Vibrational levels v = 0 to 8 of ¹²C³⁷Cl⁺

The ¹Σ⁺ state of ¹²C³⁷Cl⁺, not rotating, is modelled in cm⁻¹ on the whole line by

H = −7.443 d²/dx² + V, V = 45850y² + 1400y³ + 3200y⁴ + 3600y⁵ + 2900y⁶, y = 1 − e⁻ˣ < 1.

Here x = 2(r − 1.545) for a bond length r in Å, and the reduced mass 9.0592 u gives the kinetic coefficient K = 7.443. V was fitted to CCSD(T)/def2-TZVPP energies from 1.34 to 1.87 Å (rms error 1 cm⁻¹ about its unrounded minimum) and made to keep a single well outside that range; the rounded numbers define H.

Enclose the eigenvalues E₀ < … < E₈. Could a single Morse curve have these 9 levels? All claims are about this model, not about experiment.

Bounds, including derived ones and any figure marked "at least", are rounded outwards (lower ones down, upper ones up). Unless stated otherwise, widths and differences come from the printed numbers.

A lower bound on E₈ from a trial function needs one on E₉ first. The Morse curve M = 46400(y + 0.003)² − 66 lies under V, since V − M ≈ 65.58 − 278.4y − 550y² + 1400y³ + 3200y⁴ + 3600y⁵ + 2900y⁶ is never negative for y ≤ 1 (Sturm's theorem). Its levels, 1178.865(v + ½) − 7.443(v + ½)² − 66, are lower bounds by the min–max principle: E₀ ≥ 521.5, E₁ ≥ 1685.5, E₂ ≥ 2834.6, E₃ ≥ 3968.8, E₄ ≥ 5088.1, E₅ ≥ 6192.6, E₆ ≥ 7282.1, E₇ ≥ 8356.8, E₈ ≥ 9416.5 and E₉ ≥ 10461.4.

As trial functions take φ_v = exp(−(78.9 − v)x − 79.2e⁻ˣ) L_v^(157.8 − 2v)(158.4e⁻ˣ), with L a Laguerre polynomial. They are the eigenfunctions of a Morse curve close to 46687(y + 0.00253)², and their mean energies ε and variances σ² are rational. Kato's inequalities, ε − σ²/(β − ε) ≤ E_v ≤ ε + σ²/(ε − α) for E_(v−1) ≤ α < ε < β ≤ E_(v+1), pass each level's best bound so far to its neighbour. Going down, the first step is 9487.390 − 2529.4/(10461.4 − 9487.390) for E₈. Going up from E₀ ≤ 583.02, the first step is 1738.690 + 801.5/1155.67 for E₁.

v | ε | σ² | lower | upper
0 | 583.017 | 311.7 | 582.74 | 583.02
1 | 1738.690 | 801.5 | 1737.98 | 1739.39
2 | 2881.894 | 1072 | 2880.94 | 2882.84
3 | 4012.782 | 1128 | 4011.77 | 4013.78
4 | 5131.501 | 1030 | 5130.56 | 5132.43
5 | 6238.193 | 902.2 | 6237.36 | 6239.01
6 | 7332.988 | 930.5 | 7332.12 | 7333.84
7 | 8416.014 | 1367.0 | 8414.73 | 8417.28
8 | 9487.390 | 2529.4 | 9484.79 | 9489.76

Lehmann's method uses all functions at once: if (H − λ)(H − 10461.4) is negative on a j-dimensional space, at least j levels lie between λ and 10461.4, and as at most 9 lie below that, E_(9−j) > λ. Take exp(−(70.9 + k)x − 79.2e⁻ˣ) for k = 0, …, N − 1, which span φ₀ to φ₈ at N = 9. With Ritz values from above, the widths for some of the levels, in parts per million of the fundamental (1156 cm⁻¹), are as follows. The first row is the table above, and the others are taken before rounding. Only the first row's time includes optimizing the exponents.

functions | E₀ | E₁ | E₄ | E₆ | E₇ | E₈ | time
one each | 240 | 1200 | 1600 | 1500 | 2200 | 4300 | 900 ms
N = 9 | <0.001 | <0.001 | 0.14 | 170 | 400 | 1700 | 8 ms
N = 13 | <0.001 | <0.001 | <0.001 | 0.034 | 0.20 | 76 | 10 ms
N = 17 | <0.001 | <0.001 | <0.001 | <0.001 | <0.001 | 0.043 | 20 ms

For v = 3, 4 and 5, ε is provably below E_v (by up to 0.067), so the mean alone would have been a false upper bound. The best of these enclosures for ¹²C³⁷Cl⁺, rounded outwards, are:

v | E_v | E_v − 2E_(v−1) + E_(v−2)
0 | [582.7606, 582.7607] | –
1 | [1738.5215, 1738.5216] | –
2 | [2881.8246, 2881.8247] | [−12.4580, −12.4576]
3 | [4012.8000, 4012.8001] | [−12.3279, −12.3275]
4 | [5131.5679, 5131.5680] | [−12.2077, −12.2073]
5 | [6238.2388, 6238.2389] | [−12.0972, −12.0968]
6 | [7332.9139, 7332.9140] | [−11.9960, −11.9956]
7 | [8415.6858, 8415.6859] | [−11.9034, −11.9030]
8 | [9486.6384, 9486.6385] | [−11.8195, −11.8191]

A Morse spectrum has equal second differences, so these levels are not one. Extrapolating it from the lowest three gives 28E₂ − 48E₁ + 21E₀ for v = 8. That lies in [9480.0246, 9480.0343], and is too low by at least 6.6 cm⁻¹.

Gaps and ratios use the printed bounds unless stated. Intermediate decimals and uncertified values are each rounded from full precision.